A band-filling lower bound for the Kondo lattice model on the breathing kagome lattice at n = 1

Spin-½ electrons move on an infinite two-dimensional lattice with sites A, B and C in each cell. Each site i also has a localized spin ½, labelled i′. Each cell's bonds, with the far end's cell offset in brackets, are of two types:
  α (up triangles): A–B, A–C, B–C, with t = 1
  β (down triangles): B–A(1,0), C–A(0,1), B–C(1,−1), with t = 0.8
Each site has four bonds.

  H = −Σ_bonds t T_ij + Σ_sites J_K S_i·S_i′,

with T_ij = Σ_σ (c†_iσ c_jσ + h.c.), n_i = n_i↑ + n_i↓ and S_i the spin at i. Here J_K = 1.5. There is n = 1 electron per site, and e is the ground-state energy per site. How well does Pauli's principle for composite fermions bound e?

Bounds are rounded outwards (lower ones down, upper ones up). Gaps and percentages come from the printed numbers.

All sites are equivalent, so a ground state averaged over lattice symmetries and spin rotations has ⟨n_iσ⟩ = 1/2. Let F_i = (S_i′·σ)c_i, with σ the Pauli matrices, and y = S_i·S_i′. Summed over spin, c†F = 2y and F†F = (3/4)n_i − 2y. The mean anticommutators are 1 for c and 3/4 − 2⟨y⟩ for F, with no cross term, and ⟨y⟩ ≥ −3/4 makes the latter at most 9/4. For any μ and λ, H − (μ − 3λ/4)N is a quadratic form in (c, F), and each level ε of the hopping matrix gives it the block [[ε − μ, 0.375 + λ/2], [0.375 + λ/2, λ]]. Since 0 ≤ A†A ≤ {A, A†} for any sum A of these operators, the matching block of occupations lies between 0 and diag(1, 9/4). Its least energy f is the sum of the negative eigenvalues of that diagonal matrix times the form's block. They solve E² − τE + D = 0, with τ the product's trace and D its determinant. With both spins,
  e ≥ μ − 0.75λ + 2 avg f(ε),
where avg is the mean over the levels.

At wave vector k the levels solve ε³ − (4.92 + 1.6 cos k₁ + 1.6 cos k₂ + 1.6 cos(k₁ − k₂))ε + 3.024 + 2.88 cos k₁ + 2.88 cos k₂ + 2.88 cos(k₁ − k₂) = 0. Let w sum the products of t over the walks of j steps from A to each site. By j:
    1: 1 on B, C; 0.8 on B(−1,0), C(0,−1). Σw² = 3.28.
    2: 3.28 on A; 1 on B, C; 0.8 on A(−1,0), C(−1,0), B(−1,1), A(0,−1), B(0,−1), A(0,1), C(1,−1), A(1,0); 0.64 on B(−1,0), C(0,−1). Σw² = 18.6976.
    3: 5.56 on B, C; 4.736 on B(−1,0), C(0,−1); 3.024 on A; 1.44 on 10 sites; 0.8 on 6 sites; 0.64 on 6 sites. Σw² ≈ 142.86.
    4: 18.6976 on A; 10.888 on B, C; 9.088 on B(−1,0), C(0,−1); 7.84 on 4 sites; 7.2 on 4 sites; 3.904 on A(−1,1), A(1,−1); 2.88 on 4 sites; 2.304 on 4 sites; 2.24 on C(0,1), B(1,0); 1.664 on B(−2,0), C(0,−2); 1.28 on A(−1,−1), A(1,1); 0.64 on 16 sites. Σw² ≈ 1315.4.
The moment M_j = avg ε^j is (−1)^j w at the start, and M_2j = Σw². These and longer walks give M_1 = 0, M_2 = 3.28, M_3 = −3.024, M_4 = 18.6976, M_5 = −36.3168, M_6 ≈ 142.86, M_7 ≈ −382.40 and M_8 ≈ 1315.4. Numbers marked ≈ are rounded from exact fractions, which the later steps use.

A site's |t| add up to 3.6, so x = ε/3.6 lies in [−1, 1], and any polynomial p(x) ≤ f there gives a bound. It suffices that p ≤ 0, p ≤ τ and p² − τp + D ≥ 0, which exact root isolation confirms. The mean of x^j is M_j/3.6^j, shown rounded where it is long.
  μ = −0.2, λ = 0.1: τ = ε + 0.425, D = 0.225ε − 2313/6400, p = −1.59x² + 1.797x − 0.508, and −0.275 + 2(−0.508 − 1.59 × 41/162) gives e ≥ −2.0959.
  μ = 0.2, λ = 0.1: τ = ε + 0.025, D = 0.225ε − 2889/6400, p = 0.109x⁴ − 0.591x³ − 1.604x² + 2.287x − 0.708, and 0.125 + 2(−0.708 − 1.604 × 41/162 − 0.591 × (−7/108) + 0.109 × 0.11132) gives e ≥ −2.0021.
  μ = 0.2, λ = 0.1: τ = ε + 0.025, D = 0.225ε − 2889/6400, p = −0.306x⁶ + 0.388x⁵ + 0.936x⁴ − 0.725x³ − 1.919x² + 2.302x − 0.677, and 0.125 + 2(−0.677 − 1.919 × 41/162 − 0.725 × (−7/108) + 0.936 × 0.11132 + 0.388 × (−0.060061) − 0.306 × 0.065631) gives e ≥ −1.9848.
For the last, with each entry rounded from its exact value:
ε | τ | D | roots | f | p
−3.6 | −3.575 | −1.261 | −3.899, 0.324 | −3.899 | −3.931
−2.7 | −2.675 | −1.059 | −3.025, 0.350 | −3.025 | −3.027
−1.8 | −1.775 | −0.856 | −2.170, 0.395 | −2.170 | −2.176
−0.9 | −0.875 | −0.654 | −1.357, 0.482 | −1.357 | −1.358
0 | 0.025 | −0.451 | −0.659, 0.684 | −0.659 | −0.677
0.9 | 0.925 | −0.249 | −0.218, 1.143 | −0.218 | −0.229
1.8 | 1.825 | −0.046 | −0.025, 1.850 | −0.025 | −0.031
2.7 | 2.725 | 0.156 | 0.059, 2.666 | 0 | −0.002
3.6 | 3.625 | 0.359 | 0.102, 3.523 | 0 | −0.001

Upper bounds come from trial states. Uncorrelated sites, filled at random so as to minimize just the on-site terms, have energy −1.125. A Fermi sea among frozen local spins (hardly any net spin) gives e ≤ −1.5974. Separate strips holding 5/6 of the bonds, in matrix-product states of bond dimension 120, give e ≤ −1.7229. A gap is the distance from a lower bound to −1.7229, relative to the energy −1.125 + 1.7229 = 0.5979 gained over the uncorrelated sites.

Higher degrees use longer walks:
highest degree allowed | μ | λ | lower bound | gap | seconds
2 | −0.2 | 0.1 | −2.0959 | 62% | 0.1
4 | 0.2 | 0.1 | −2.0021 | 47% | <0.1
6 | 0.2 | 0.1 | −1.9848 | 44% | 0.1
8 | 0.16 | 0.11 | −1.9669 | 41% | 0.1
12 | 0.17 | 0.11 | −1.9647 | 40% | 0.2
16 | 0.17 | 0.11 | −1.9642 | 40% | 0.3
24 | 0.17 | 0.11 | −1.9642 | 40% | 0.6

Bounding the two parts of H separately gives −1.5653 for the free band (at degree 24) and −1.125 for the on-site term, or −2.6903 together, a gap of 162%. The table's last row closes 75% of that. With λ = 0, which leaves out the identity for F†F, degree 24 gives −2.0195 in place of −1.9642.

Anderson's bound instead spreads one cell of H − μN over equivalent terms of an operator h on the sites A00 B00 C00 A01, numbered from 1, and takes its lowest level over all particle numbers. Sites are named by position, so B10 is site B of cell (1,0). The best weights, at μ = −0.03, round to
  h = −0.14 T_12 − 2.86(T_13 + T_23)/2 − 2.4 T_34 + 0.03(S_1·S_1′ + S_2·S_2′)/2 + 4.28 S_3·S_3′ + 0.19 S_4·S_4′ − 0.26(n_1 + n_2)/2 + 0.06 n_3 + 0.29 n_4.
With 0, 1, 2, … electrons the lowest levels are about 0.00, −5.08, −6.60, −6.691, −6.693, −6.690, −6.672, −5.01, 0.18. The proved minimum gives e ≥ [−6.6931 − 0.03 × 3]/3 ≥ −2.2611. A separate certificate, not shown, has less rounded coefficients, and its own minimum over all particle numbers gives −2.2603.
Below, n varies, and new upper bounds are from mean-field states.
n | separate parts | degree 24 | cluster | upper bound
1/4 | −1.0452 | −0.9077 | −1.0709 | −0.7877
1/2 | −1.8659 | −1.5220 | −1.8588 | −1.3274
3/4 | −2.4424 | −1.8693 | −2.1658 | −1.6283
1 | −2.6903 | −1.9642 | −2.2603 | −1.7229
The cluster never beats the degree-24 bound here.

Result: −1.9642 ≤ e ≤ −1.7229, a gap of 40%. The lower bound comes from band filling at degree 16, by a separate certificate that is not shown. The best mean-field energy found, −1.5974, is too high by 0.1255 to 0.3668.